Temple's bound for Be₂He₂H₄¹⁵⁺ as a piece of the honeycomb lattice

Nuclei 1–8, of charges 1, 1, 2, 4, 4, 2, 1, 1, are fixed in the xy plane at (0,1), (2,1), (3,0), (5,0), (6,1), (8,1), (9,0) and (11,0), with x in units of 0.3 and y in units of 0.3√3. An electron in ℝ³, at distances r₁, …, r₈ from them, has H = −½Δ − 1/r₁ − 1/r₂ − 2/r₃ − 4/r₄ − 4/r₅ − 2/r₆ − 1/r₇ − 1/r₈ in atomic units. We enclose its ground energy E from a trial function's mean ⟨H⟩ and variance σ².

Bounds are rounded outwards (lower ones down, upper ones up), and gaps come from the printed numbers. Each basis's ⟨H⟩ and Eckart's numerator are rounded up, and ρ and Eckart's denominator down.

The point group C₂h makes the sites within {1,8}, {2,7}, {3,6} and {4,5} equivalent. The distances, which the sums use unrounded, are
site | to 1 | to 2 | to 3 | to 4 | to 5 | to 6 | to 7 | to 8 | others' charge/distance, summed | ⟨H⟩ in its 1s orbital
1 | 0 | 0.6 | 1.04 | 1.59 | 1.8 | 2.4 | 2.75 | 3.34 | 9.83 | −8.56
2 | 0.6 | 0 | 0.6 | 1.04 | 1.2 | 1.8 | 2.16 | 2.75 | 14.1 | −10.5
3 | 1.04 | 0.6 | 0 | 0.6 | 1.04 | 1.59 | 1.8 | 2.4 | 15.4 | −15.5
4 | 1.59 | 1.04 | 0.6 | 0 | 0.6 | 1.04 | 1.2 | 1.8 | 14.9 | −22.6

The ground state has no node, so the group leaves it unchanged, and all trial functions below are invariant too. If ρ is at most the next level of that symmetry, then ⟨(H−E)(H−ρ)⟩ ≥ 0, so E ≥ ⟨H⟩ − σ²/(ρ − ⟨H⟩) once ⟨H⟩ < ρ. Birman–Schwinger with N Sturmian shells on each of the 8 sites and a bounded tail certifies these floors under the first three such levels:
N | lowest | second | third | time
2 | −33.4 | −23.0 | −19.9 | 20 ms
4 | −26.2 | −15.9 | −12.9 | 20 ms
6 | −25.0 | −14.7 | −11.7 | 70 ms
8 | −24.7 | −14.4 | −11.5 | 0.2 s
12 | −24.51 | −14.29 | −11.39 | 2.7 s
So take ρ = −14.3.

As a first trial function u, add up
e^(−15rᵢ²) for i = 3,6;
2e^(−2rᵢ²) + 10e^(−15rᵢ²) for i = 4,5.
With T = −½Δ and V = T − H, normalized u has ⟨T⟩ = 7.95, ⟨V⟩ = 31.42, ‖Tu‖² = 220, 2⟨Tu,Vu⟩ = 775 and ⟨V²⟩ = 1218. So ⟨H⟩ is in [−23.48, −23.47] and σ² = ‖Hu‖² − ⟨H⟩² ≈ 220 − 775 + 1218 − 551, from unrounded integrals, is at most 113, which gives E ≥ −23.48 − 113/9.17 ≥ −35.9.

Now give each site Gaussians with exponents 0.4×2.5ʲ, j = 0–31 for s, 1–10 for p, 1–6 for d and 2–4 for f, and keep their combinations of that symmetry; the interval integrals take 20 s. Temple uses the Ritz vector, and Lehmann's bound is Temple's maximized over the basis, which grows in j or in angular momentum, whichever gives the smaller σ². The split is the percentage of σ² within 0.03 of a site, from 0.03 to 0.3, and beyond 0.3 (uncertified).
basis | size | ⟨H⟩ | σ² ≤ | split | Temple | Lehmann | its gap/(−E)
s, j≤3 | 16 | −23.45 | 86.3 | 38/53/9 | −32.9 | −28.7 | 21%
s, j≤6 | 28 | −24.22 | 57.6 | 82/15/3 | −30.1 | −27.1 | 12%
s, j≤10 | 44 | −24.24 | 14.9 | 71/15/14 | −25.8 | −25.4 | 4.7%
s, j≤15 | 64 | −24.244 | 5.35 | 21/42/37 | −24.79 | −24.70 | 1.9%
sp, j≤15 | 144 | −24.433 | 1.41 | 77/13/10 | −24.58 | −24.55 | 0.48%
sp, j≤20 | 164 | −24.4332 | 0.434 | 26/41/33 | −24.477 | −24.471 | 0.15%
spd, j≤20 | 236 | −24.4389 | 0.135 | 82/11/7 | −24.453 | −24.452 | 0.054%
spd, j≤25 | 256 | −24.43892 | 0.0370 | 35/41/24 | −24.4426 | −24.4420 | 0.013%
spdf, j≤25 | 304 | −24.43910 | 0.0149 | 79/12/9 | −24.4406 | −24.4405 | 0.0057%
spdf, j≤31 | 328 | −24.439102 | 0.00436 | 29/41/30 | −24.43954 | −24.43941 | 0.0013%
In the last row Temple's bound is 0.00436/10.1 ≈ 0.00043 under ⟨H⟩, and beats the Sturmian floor −24.51.

Raising the top exponent from 98 to 3815 divides σ² by 3.9 and lifts Temple's bound by 4.3, while the unrounded ⟨H⟩ moves by 0.02. A missing cusp costs variance in proportion to (charge × ψ)² at the site. The best ψ has |ψ| = 0.0027 at {1,8}, |ψ| = 0.054 at {2,7}, |ψ| = 0.41 at {3,6} and |ψ| = 3.4 at {4,5}, which, counting every site, predicts shares of <1%, <1%, <1% and 100%; within 0.03 of the sites, the row spd, j≤20 has <1%, <1%, 1% and 99%. In the row s, j≤6, Lehmann's vector cuts Temple's error, measured from −24.439102, 2.1-fold although only 52% of it is the wanted state; 44% is the last row's second Ritz state, at −14.2.

Leaving out some of the 328 functions moves the two unrounded bounds as follows:
left out | ⟨H⟩ rises by | Lehmann falls by
j>10 | 0.00010 | 0.52
exponents up to 1 | 2.8×10⁻⁵ | 4.2×10⁻⁵
p | 0.010 | 0.038
d | 0.0029 | 0.014
f | 0.00017 | 0.0016
those on {1,8} | 1.8×10⁻⁶ | 1.2×10⁻⁵
those on {2,7} | 3.3×10⁻⁵ | 0.00020
those on {3,6} | 0.0052 | 0.0058
those on {4,5} | 1.4 | 1.1

With ρ = −23 from N = 2, Temple's last gap would be 0.0030 in place of 0.00043. Ignoring symmetry, ρ couldn't exceed the first excited level, about −19.58 (uncertified), which would widen the gap at least 2.0-fold. Lehmann's method with two levels under ρ = −11.4 gives E ≥ −24.43934. Its floor for the second level of this symmetry, with the second Ritz value, puts that level in [−14.24766, −14.24719], which is [10.19144, 10.19215] above E. By Eckart's inequality, at most (⟨H⟩ − E)/(ρ − E) ≤ 0.00024/10.1 ≤ 2.4×10⁻⁵ of the last Ritz vector's squared norm lies outside the true state. Altogether −24.43934 ≤ E ≤ −24.439102.